Diffusion coefficient of a generalized exclusion process with up to 2 particles a site

Each site of an infinite chain holds 0 to 2 particles. Strings of adjacent sites change at these rates:
10 ⇌ 01: 4 both ways
11 ⇌ 02: 2 forward, 1 back
20 ⇌ 11: 1 forward, 2 back
21 ⇌ 12: 3 both ways
In equilibrium the sites are independent, and 0, 1, 2 have probabilities 1/4, 1/4, 1/2. Particles are conserved, so there is no gap: if nothing else is conserved, hydrodynamics predicts that a wave of small wave number k relaxes at the rate Dk². Bound the Green–Kubo coefficient D.

Bounds are rounded outwards (lower ones down, upper ones up). Percentages come from the printed bounds, and the one after “at least” is rounded down.

The density is 5/4, and the particle number's variance per site is χ = 11/16. By the Varadhan–Spohn formula, Dχ is the infimum of ΣPc(d + δG)². The sum is over the forward moves, of probability P, rate c and particle displacement d, and δG is the change in any weighted count G of local patterns. G = 0 gives Dχ ≤ (1/16)(4) + (1/16)(2) + (1/8) + (1/8)(3) = 7/8, so D ≤ 14/11.

Upper bounds. Let N count a pattern, with * for any site. Scaling one count optimally removes b²/A, where b = ΣPc·d·δG and A = ΣPc·δG². For G = N(12) − N(21), the flux Pc splits by (d, δG) as (1, −1): 3/32, (1, 0): 51/128, (1, 1): 19/64, (1, 2): 11/128. The distinct gains from a pattern of up to 3 sites that contains no 0, alone or less its mirror image:
G | b | A | D ≤
N(12) | 3/16 | 7/16 | 1.156
N(112) | 3/64 | 73/256 | 1.262
N(122) | 3/32 | 1/4 | 1.222
N(12) − N(21) | 3/8 | 47/64 | 0.9942
N(112) − N(211) | 3/32 | 239/1024 | 1.218
N(122) − N(221) | 3/16 | 95/256 | 1.135
Together, N(12) − N(21) and N(1*2) − N(2*1) have A = [[47,−13], [−13,48]]/64 and b = (3/8, 0). The weights −A⁻¹b = (−0.552, −0.149) remove b·A⁻¹b, and give D ≤ 0.9717.

Lower bounds. Take other reversible rates a, of either sign, on the same moves, such that forward minus backward rates in a window equal h(window less its last site) − h(window less its first). Then ΣPa·δG = 0 for every G, and Cauchy–Schwarz gives Dχ ≥ (ΣPad)²/Σ(Pa²/c).
With each rule padded to 2 sites, take a = 2 for 11→02, 1 for 20→11, 1 for 21→12, and otherwise 0. Then h = [2], where brackets test a pattern. So Dχ ≥ (3/8)²/(7/24), and D ≥ 54/77.
With each rule padded to 4 sites, take a = 5 for 0100→0010, 16 for 0101→0011, 3 for 0102→0012, 16 for 1100→1010, 27 for 1101→1011, 14 for 1102→1012, 3 for 2100→2010, 14 for 2101→2011, 1 for 2102→2012, 14 for 0110→0020, 18 for 0111→0021, 24 for 0112→0022, 10 for 1110→1020, 14 for 1111→1021, 20 for 1112→1022, 4 for 2110→2020, 8 for 2111→2021, 14 for 2112→2022, 7 for 0200→0110, 5 for 0201→0111, 2 for 0202→0112, 9 for 1200→1110, 7 for 1201→1111, 4 for 1202→1112, 12 for 2200→2110, 10 for 2201→2111, 7 for 2202→2112, 6 for 0210→0120, 13 for 0211→0121, 9 for 0212→0122, 13 for 1210→1120, 20 for 1211→1121, 16 for 1212→1122, 9 for 2210→2120, 16 for 2211→2121, 12 for 2212→2122. Then h = 5[*1*] + 11[*11] − 2[*12] + 7[*2*] + 2[*21] + 5[*22] − 11[1*1] + 2[1*2] + 11[11*] − 8[111] − 20[112] + 2[12*] + 16[121] − 4[122] + 2[2*1] + 5[2*2] − 2[21*] − 20[211] − 6[212] + 5[22*] − 4[221] − 10[222]. So Dχ ≥ (123/32)²/(36199/1536), and D ≥ 0.9118.

Optimizing over all patterns, or all such rates, within a window:
sites | independent choices of a | D ≥ | D ≤ | seconds
2 | 2 | 0.7035 | 0.9942 | <0.01
3 | 2 | 0.7035 | 0.9690 | 0.01
4 | 8 | 0.9125 | 0.9644 | 0.1
5 | 16 | 0.9215 | 0.9633 | 1
6 | 54 | 0.9506 | – | 0.6

So 0.9506 ≤ D ≤ 0.9633, a width of 1.3% of the upper bound. The uncorrelated estimate G = 0 is too high by at least 32%. With the same rates at other densities (a on 5 sites, G on 4):
density | bound from G = 0 | D ≥ | D ≤
13/92 | 2.362 | 2.260 | 2.275
1/2 | 1.543 | 1.232 | 1.278
39/22 | 1.628 | 1.488 | 1.502
333/172 | 2.239 | 2.209 | 2.212